The order of 3 forms of C₆H₅ClO, by two-sided energy bounds

A. 2-Chlorophenol, C₆H₅ClO, is the planar ring C(OH)–C(Cl)–CH–CH–CH–CH, numbered 1 to 6 in that order, with O7 on C1 and Cl8 on C2. The ring atoms lie on a circle in the yz plane, with z pointing from its centre to C1 and numbers increasing from +z towards +y, and outside bonds are radial (120° angles within substituents, O–H turned towards the next ring atom). It has C1–C2 = 1.41, C2–C3 = 1.40, C3–C4 = 1.40, C4–C5 = 1.40, C5–C6 = 1.40, C6–C1 = 1.40, C1–O7 = 1.34, C2–Cl8 = 1.75, O–H = 0.97 and C–H = 1.09 Å. Its state is the lowest ¹A′ in Cs, from π₁² π₂² π₃² π₄² π₅².
B. 3-Chlorophenol, C₆H₅ClO, is the planar ring C(OH)–CH–C(Cl)–CH–CH–CH, numbered 1 to 6 in that order, with O7 on C1 and Cl8 on C3. The ring atoms lie on a circle in the yz plane, with z pointing from its centre to C1 and numbers increasing from +z towards +y, and outside bonds are radial (120° angles within substituents, O–H turned towards the next ring atom). It has C1–C2 = 1.41, C2–C3 = 1.40, C3–C4 = 1.40, C4–C5 = 1.40, C5–C6 = 1.40, C6–C1 = 1.40, C1–O7 = 1.35, C3–Cl8 = 1.75, O–H = 0.97 and C–H = 1.09 Å. Its state is the lowest ¹A′ in Cs, from π₁² π₂² π₃² π₄² π₅².
C. 4-Chlorophenol, C₆H₅ClO, is the planar ring C(OH)–CH–CH–C(Cl)–CH–CH, numbered 1 to 6 in that order, with O7 on C1 and Cl8 on C4. The ring atoms lie on a circle in the yz plane, with z pointing from its centre to C1 and numbers increasing from +z towards +y, and outside bonds are radial (120° angles within substituents, O–H turned towards the next ring atom). It has C1–C2 = 1.41, C2–C3 = 1.40, C3–C4 = 1.40, C4–C5 = 1.40, C5–C6 = 1.40, C6–C1 = 1.40, C1–O7 = 1.35, C4–Cl8 = 1.75, O–H = 0.97 and C–H = 1.09 Å. Its state is the lowest ¹A′ in Cs, from π₁² π₂² π₃² π₄² π₅².

At each geometry Ĥ is the Coulomb Hamiltonian of 10 π electrons (56 more are frozen) in 8 orbitals: the highest occupied π orbitals of restricted Hartree–Fock in cc-pVDZ, and the virtual combinations that complete the STO-3G π space by largest overlap. Its rounded integrals define a finite-basis problem, not the continuum one. Bound the energy differences, in mEh, from k Lanczos steps on each Hartree–Fock (HF) determinant. Bounds are rounded outwards. Widths are taken from the printed bounds; other table entries, intermediate steps and diagnostics use unrounded values.

As exceptions, Ritz differences, bounds on differences and percentages based on them come from bounds that are already rounded. The percentage after “at least” is rounded down.

Count each spectrum from its own HF energy (−764.503 Eh for A), so that the first Lanczos element is a₁ = 0. Later diagonal elements are a_k, and off-diagonal ones b_k. β is the second level rounded down, proved by an untimed Cholesky factorization of the whole matrix with its lowest state lifted. Percentages are the largest uncertified weights of excitations.
form | HF energy | states | second level | β | largest part of b₁² | b₁ | a₂ | b₂
A | 0 | 1176 | 40% π₅ → π₆ | 169 | 15% π₄ π₅ → π₆ π₇ | 227.82 | 871.56 | 410.78
B | 0.89427 | 1176 | 42% π₅ → π₆ | 169 | 15% π₄ π₅ → π₆ π₇ | 227.64 | 869.77 | 409.46
C | 1.24465 | 1176 | 44% π₅ → π₆ | 169 | 16% π₄ π₅ → π₆ π₇ | 227.91 | 868.28 | 409.38

The lowest Ritz value U is an upper bound, and Temple's U − σ²/(β − U) a lower one. Lehmann's, the best from the same moments, is the lowest level after adding the diagonal element that makes β an eigenvalue. Take k = 2. For A, U = 871.56/2 − √(871.56²/4 + 227.82²) ≈ −55.96, with the residual σ = 410.78×55.96/√(227.82² + 55.96²) = 97.99, so Temple gives −55.96 − 97.99²/224.96 ≈ −98.7. Lehmann's extra element is 169 + 410.78²/(871.56 − 169 + 227.82²/169) = 336.1, which gives −91.4. For B, U = 869.77/2 − √(869.77²/4 + 227.64²) ≈ −55.98, with the residual σ = 409.46×55.98/√(227.64² + 55.98²) = 97.78, so Temple gives −55.98 − 97.78²/224.98 ≈ −98.5. Lehmann's extra element is 169 + 409.46²/(869.77 − 169 + 227.64²/169) = 335.4, which gives −91.3.

To enclose the difference between B and A (uncertified, 0.9026), start from that of the HF energies, add a bound on the first one's correlation energy, and subtract the opposite bound on the second's. The correlation energies shown use Lehmann's bound:
k | ms | correlation, A | correlation, B | Ritz difference (no bound) | Temple | Lehmann | width/difference
1 | 4 | [−307.2, 0] | [−306.7, 0] | 0.9 | [−305.9, 308.1] | [−305.9, 308.1] | 680
2 | 7 | [−91.4, −55.9] | [−91.3, −55.9] | 0.9 | [−41.8, 43.7] | [−34.6, 36.4] | 79
3 | 10 | [−72.7, −64.1] | [−72.7, −64.1] | 0.89 | [−11.8, 13.5] | [−7.8, 9.5] | 19
4 | 13 | [−68.1, −66.1] | [−68.1, −66.0] | 0.99 | [−2.0, 3.8] | [−1.2, 3.0] | 4.7
6 | 19 | [−66.653, −66.564] | [−66.649, −66.552] | 0.91 | [0.778, 1.023] | [0.809, 0.996] | 0.21
8 | 25 | [−66.600, −66.586] | [−66.592, −66.577] | 0.90 | [0.871, 0.933] | [0.888, 0.918] | 0.033
10 | 30 | [−66.594, −66.591] | [−66.586, −66.582] | 0.90 | [0.898, 0.910] | [0.899, 0.907] | 0.0089

Against the uncertified −66.59 and −66.58, the printed upper bounds at k = 4 are off by 0.49 and 0.58, which cancel to 0.09 in their difference. In the enclosure they add, along with Lehmann's 1.51 and 1.52, to 4.1 before its own rounding. The first row to prove that B lies above A is k = 6. Correlation within this space raises the difference by at least 0.52%.

form | largest weights (uncertified) | correlation, k = 10 | above A | kJ/mol | CCSD(T), kJ/mol
A | 91% RHF and 1.7% π₄ π₅ → π₆ π₇ | [−66.594, −66.591] | 0 | 0 | 0
B | 91% RHF and 1.8% π₄ π₅ → π₆ π₇ | [−66.586, −66.582] | [0.899, 0.907] | [2.36, 2.39] | 2.8
C | 91% RHF and 2.1% π₄ π₅ → π₆ π₇ | [−66.819, −66.816] | [1.016, 1.023] | [2.66, 2.69] | 4.5

The last column, uncertified, correlates the valence electrons in all of cc-pVDZ. It puts B 18% above the middle of its interval, an effect of the small space that the bounds do not cover.